Weighted clusters for the transverse-field Ising ferromagnet on a bond-depleted checkerboard lattice, J = (−0.2, −1), h = 1

Spins 1/2 with Pauli matrices X, Y, Z sit on an infinite checkerboard lattice with 1/3 of its bonds removed. Its 2D cell has two sites (A1, A2), and A1(0,1) is A1 shifted by (0,1) cells. Each cell's four bonds form two symmetry classes:
class 1, J₁ = −0.2: A1–A1(0,1), A2–A2(1,0) (making chains)
class 2, J₂ = −1: A1–A2, A1–A2(−1,1) (making chains)
H = Σ J ZᵢZⱼ − h Σ Xᵢ counts each bond once, with h = 1. Bound the ground-state energy per site, e.

Bounds are rounded outwards (lower ones down, upper ones up). Gaps and percentages come from the printed numbers.

Let z₁, z₂ be the means of ⟨ZZ⟩ over each class and x that of ⟨X⟩ over the sites. Then e = −0.2 z₁ − z₂ − x. A site's X term anticommutes with its half of its bonds, of norm 1.2. Their squares add, so e ≥ −√(1² + 1.2²) ≥ −1.5621.

Any state bounds e from above. These repeat a unit along the given cell vectors, perhaps with commuting or disjoint gates on top, so that interval arithmetic can evaluate them on the infinite lattice.
optimized unit | repeated by | e ≤
two unentangled spins | (1,0) (0,1) | −1.4083
two spins with 4 commuting gates exp(−iθSᶻSᶻ), one a bond, in local axes | (1,0) (0,1) | −1.4137
one 16-site cluster | (3,−2) (1,2) | −1.4136
one 16-site cluster joined by one 4-site gate | (3,−2) (1,2) | −1.4140

For Anderson's cluster bound, spread one cell's total couplings, −0.4 for z₁, −2 for z₂ and −2 for x, over the matching terms in a cluster, to make an operator W. Averaged over its symmetry copies, ⟨W⟩ = 2e in the ground state, so e ≥ λ/2 for its lowest eigenvalue λ. The weights can be tuned, and other terms added with weights that cancel over equivalent places, since neither changes that average. These are five of 38 clusters tried with tuned weights, each the best trade-off of bound and simplicity in its size range, except III, picked as a weaker contrast:
I, a class-2 bond with four of its six neighbours: A1, A2, A1(0,−1), A2(−1,0), A1(1,−1), A2(−1,1)
II, a square with four of its eight neighbours: A1, A2, A2(−1,0), A1(0,−1), A1(−1,0), A2(0,−1), A1(1,−1), A2(−1,1)
III, a square with four of its eight neighbours: A1, A2, A2(−1,0), A1(0,−1), A1(0,1), A2(1,0), A1(0,−2), A2(−2,0)
IV, a class-2 bond with its six neighbours and two further sites: A1, A2, A1(0,−1), A2(−1,0), A1(1,−1), A2(−1,1), A1(0,1), A2(1,0), A1(−1,1), A2(1,−1)
V, a square with four of its eight neighbours and four further sites: A1, A2, A2(−1,0), A1(0,−1), A1(−1,0), A2(0,−1), A1(1,−1), A2(−1,1), A1(−1,1), A2(1,−1), A1(1,−2), A2(−2,1)

The table has certified lower bounds on e, with the number of free weights in brackets. The gap is from a row's best bound to the best trial state's energy, relative to that energy's magnitude, 1.4140.
cluster | sites | bonds by class | equal weights | tuned weights | added pair terms | added three-site terms | gap | seconds
I | 6 | 2+4 | −1.4533 | −1.4246 (4) | −1.4238 (8) | −1.4236 (17) | 0.68% | 0.2
II | 8 | 2+6 | −1.4565 | −1.4190 (2) | −1.4180 (7) | −1.4180 (16) | 0.28% | 0.3
III | 8 | 6+2 | −1.6604 | −1.4591 (2) | −1.4590 (4) | −1.4590 (6) | 3.2% | 0.3
IV | 10 | 4+6 | −1.4931 | −1.4169 (8) | −1.4154 (40) | not run | 0.099% | 2
V | 12 | 6+10 | −1.4283 | −1.4156 (5) | −1.4150 (26) | not run | 0.071% | 3
On V, tuned weights close 89% of the gap from −1.4283 and added pair terms 4.2%. The 6 sites of I beat the 8 of III by 0.0354.

Number the sites of II from 1 to 8. Each row's terms share its weight evenly.
for | terms | equal weight | mean in a ground state of that W | tuned weight
z₁ | 1–4, 2–3 | −0.4 | 0.841 | −0.4
z₂ | 1–2, 3–4 | −2/3 | 0.856 | −1
z₂ | 1–8, 2–7, 3–5, 4–6 | −4/3 | 0.727 | −1
x | 1, 2, 3, 4 | −1 | 0.379 | −1.6
x | 5, 6, 7, 8 | −1 | 0.658 | −0.4
Equal weights let x be 0.379 on site 1 but 0.658 on the equivalent site 5. Tuning gives these two terms the weights −0.40 and −0.10, and both means become 0.468 in a mixture of the tuned W's lowest states. With these rounded weights, interval Cholesky factorization proves W ≥ −2.8381, so e ≥ −1.4191. The table's −1.4190 comes from a separate certificate, with the weights tuned to seven decimals.

That optimum still tells apart operators that the lattice makes equivalent. Added terms equalize the set below, the best of up to four tried, using one of the five further free weights.
added terms | mean beforehand | weight
Z₁Z₃, Z₂Z₄ | 0.761 | −0.1
Z₅Z₈, Z₆Z₇ | 0.776 | 0.1
The five earlier weights are now −0.4, −1, −1, −1.7, −0.3. With this rounding, W ≥ −2.8369, so e ≥ −1.4185, a gain of 0.0006. The table's −1.4180 comes from a separate certificate, with all seven free weights tuned to seven decimals.

The best lower bound is the table's entry for V with added pair terms, whose certificate isn't printed. So −1.4150 ≤ e ≤ −1.4140. Quantum Monte Carlo on 968 sites at temperature 1/10 gives an uncertified −1.4140 ± 0.0004.

Retuning cluster IV, without added terms, at other values of h gives these bounds, beside its uncertified means:
h | e ≥ | z₁ | z₂ | x
0.25 | −1.2131 | 0.99 | 0.99 | 0.10
0.5 | −1.2526 | 0.95 | 0.96 | 0.21
0.75 | −1.3196 | 0.89 | 0.90 | 0.33
1.25 | −1.5499 | 0.61 | 0.66 | 0.61
1.5 | −1.7230 | 0.40 | 0.50 | 0.76
2 | −2.1475 | 0.17 | 0.30 | 0.90
Used as a trial state at another h, the original ground state has energy e + (−x)(h − 1), which can't be below that row's bound. Since e ≤ −1.4140, h = 1.25 gives x ≤ (−1.5499 + 1.4140)/(−0.25) ≤ 0.544 and h = 0.75 gives x ≥ (−1.3196 + 1.4140)/0.25 ≥ 0.377.